Bounds from concavity in the Hubbard model on a chain with triangles, pentagons and four sites per cell at n = 3/2

Spin-½ electrons move on an infinite one-dimensional lattice with sites A, B, C and D in each cell. Each cell's bonds, with the far end's cell offset in brackets, are of four types:
  α: A–B
  β: A–D, A–D(1)
  γ: B–C, C–B(1)
  δ: B–B(1)
Coordination numbers are 3 for A, 5 for B, and 2 for C and D.

  H = −Σ_bonds t T_ij + Σ_sites U d_i,

with T_ij = Σ_σ (c†_iσ c_jσ + h.c.), n_i = n_i↑ + n_i↓ and d_i = n_i↑ n_i↓. Here t = 1 and U = 6. There are n = 3/2 electrons per site, or 6 per cell, and e is the ground-state energy per site. What do energy bounds at other values of U prove about w = ⟨∂H/∂U⟩ per site, in any ground state at U = 6?

Bounds on e and w are rounded outwards (lower ones down, upper ones up). Gaps come from the printed numbers.

Here w = 0.25⟨d_i on A⟩ + 0.25⟨d_i on B⟩ + 0.25⟨d_i on C⟩ + 0.25⟨d_i on D⟩, averaged over equivalent terms. The ground state at U = 6 is a trial state at any other U, so e(U) ≤ e(6) + (U − 6)w. A lower bound at a larger U therefore limits w from below, and one at a smaller U from above.

Lower bounds come from Anderson's argument. In a symmetry-averaged state equivalent terms have equal means, so one cell of H − μ Σ n_i has the same mean as any cluster operator h with the same total coefficient for each type of term. That mean is at least the lowest level of h over all particle numbers, or the sum of these if several clusters share h. The coefficients are optimized on the sites A0 B0 C0 B1 (I) and A0 B0 D0 D1 (II), and then on B0 C0 A1 B1 C1 D1 B2 D2, there with T_ij and S_i·S_j allowed on further pairs (S_i the spin at i), in 6 s a point. Sites are named by position, so B1 is site B of cell 1. Upper bounds are from matrix-product states of bond dimension up to 56. The gap between the two is given relative to the energy that the upper bound gains over uncorrelated sites, filled at random so as to minimize just the on-site terms.

At U = 6, with sites numbered from 1 as listed, the coefficients on four sites, at μ = 6.98, round to
  h on I = −0.79 T_12 − 1.1 T_23 − 0.9 T_34 − T_24 + 1.96 d_1 + 5.09 d_2 + 0.78 d_4 + 6 d_3 − 2.18 n_1 − 5.55 n_2 − 1.41 n_4 − 6.98 n_3.
  h on II = −0.21 T_12 − 2(T_13 + T_14)/2 + 4.04 d_1 + 0.13 d_2 + 6(d_3 + d_4)/2 − 4.8 n_1 − 0.02 n_2 − 6.98(n_3 + n_4)/2.
With 0, 1, 2, … electrons the lowest levels are about 0.00, −7.86, −14.08, −16.76, −18.77, −19.444, −19.444, −19.33, −18.41 on I; 0.00, −5.71, −10.14, −13.18, −14.41, −14.500, −14.510, −14.25, −13.43 on II. The proved minima give e ≥ [−19.4445 − 14.5104 + 6.98 × 6]/4 ≥ 1.981.

At U = 12, the coefficients on four sites, at μ = 12.92, round to
  h on I = −0.74 T_12 − 1.18 T_23 − 0.82 T_34 − T_24 + 3.56 d_1 + 9.54 d_2 + 1.1 d_4 + 12 d_3 − 3.56 n_1 − 9.77 n_2 − 1.68 n_4 − 12.92 n_3.
  h on II = −0.26 T_12 − 2(T_13 + T_14)/2 + 8.44 d_1 + 1.36 d_2 + 12(d_3 + d_4)/2 − 9.36 n_1 − 1.47 n_2 − 12.92(n_3 + n_4)/2.
The levels are about 0.00, −13.42, −23.55, −27.32, −30.00, −30.878, −30.881, −30.79, −29.66 on I; 0.00, −9.94, −17.09, −23.10, −24.80, −26.20, −26.505, −26.475, −25.70 on II. The proved minima give e ≥ [−30.8810 − 26.5052 + 12.92 × 6]/4 ≥ 5.033.

The table's other lower bounds, including all those on 8 sites, come from separate certificates that are not shown. Unless stated otherwise, what follows uses the better lower bound in each row.
U | lower bound, 4 sites | lower bound, 8 sites | upper bound | uncorrelated sites | gap
0 | −1.256 | −1.144 | – | – | –
1.5 | −0.408 | −0.290 | – | – | –
3 | 0.410 | 0.532 | 0.584 | 1.500 | 5.7%
4.5 | 1.203 | 1.327 | – | – | –
6 | 1.981 | 2.102 | 2.157 | 3.000 | 6.5%
9 | 3.514 | 3.631 | – | – | –
12 | 5.033 | 5.147 | 5.209 | 6.000 | 7.8%
18 | 8.053 | 8.165 | – | – | –
24 | 11.063 | 11.174 | – | – | –

The chords from U = 6 are:
  to 0: w ≤ (2.157 + 1.144)/6 ≤ 0.551
  to 1.5: w ≤ (2.157 + 0.290)/4.5 ≤ 0.544
  to 3: w ≤ (2.157 − 0.532)/3 ≤ 0.542
  to 4.5: w ≤ (2.157 − 1.327)/1.5 ≤ 0.554
  to 9: w ≥ (3.631 − 2.157)/3 ≥ 0.491
  to 12: w ≥ (5.147 − 2.157)/6 ≥ 0.498
  to 18: w ≥ (8.165 − 2.157)/12 ≥ 0.500
  to 24: w ≥ (11.174 − 2.157)/18 ≥ 0.500
So 0.500 ≤ w ≤ 0.542, from U = 24 and 3. The trial state has 0.516 (uncertified). With four sites the range is 0.494 to 0.569. The short chord to 9 is not the best, and over so small a step the gap 0.055 amounts to 0.018 in w.

At U = 3 the best chords go to 9 and 0: w ≥ (3.631 − 0.584)/6 ≥ 0.507 and w ≤ (0.584 + 1.144)/3 ≤ 0.576, against 0.536 in the trial state.
At U = 12 the best chords go to 24 and 4.5: w ≥ (11.174 − 5.209)/12 ≥ 0.497 and w ≤ (5.209 − 1.327)/7.5 ≤ 0.518, against 0.504 in the trial state.
These two ranges overlap, so they do not prove that w changes at all. Concavity also fills in the table: e(7.5) is at least the average of 2.102 and 3.631, so at least 2.866, and at most 2.157 + 1.5 × (0.542) ≤ 2.970.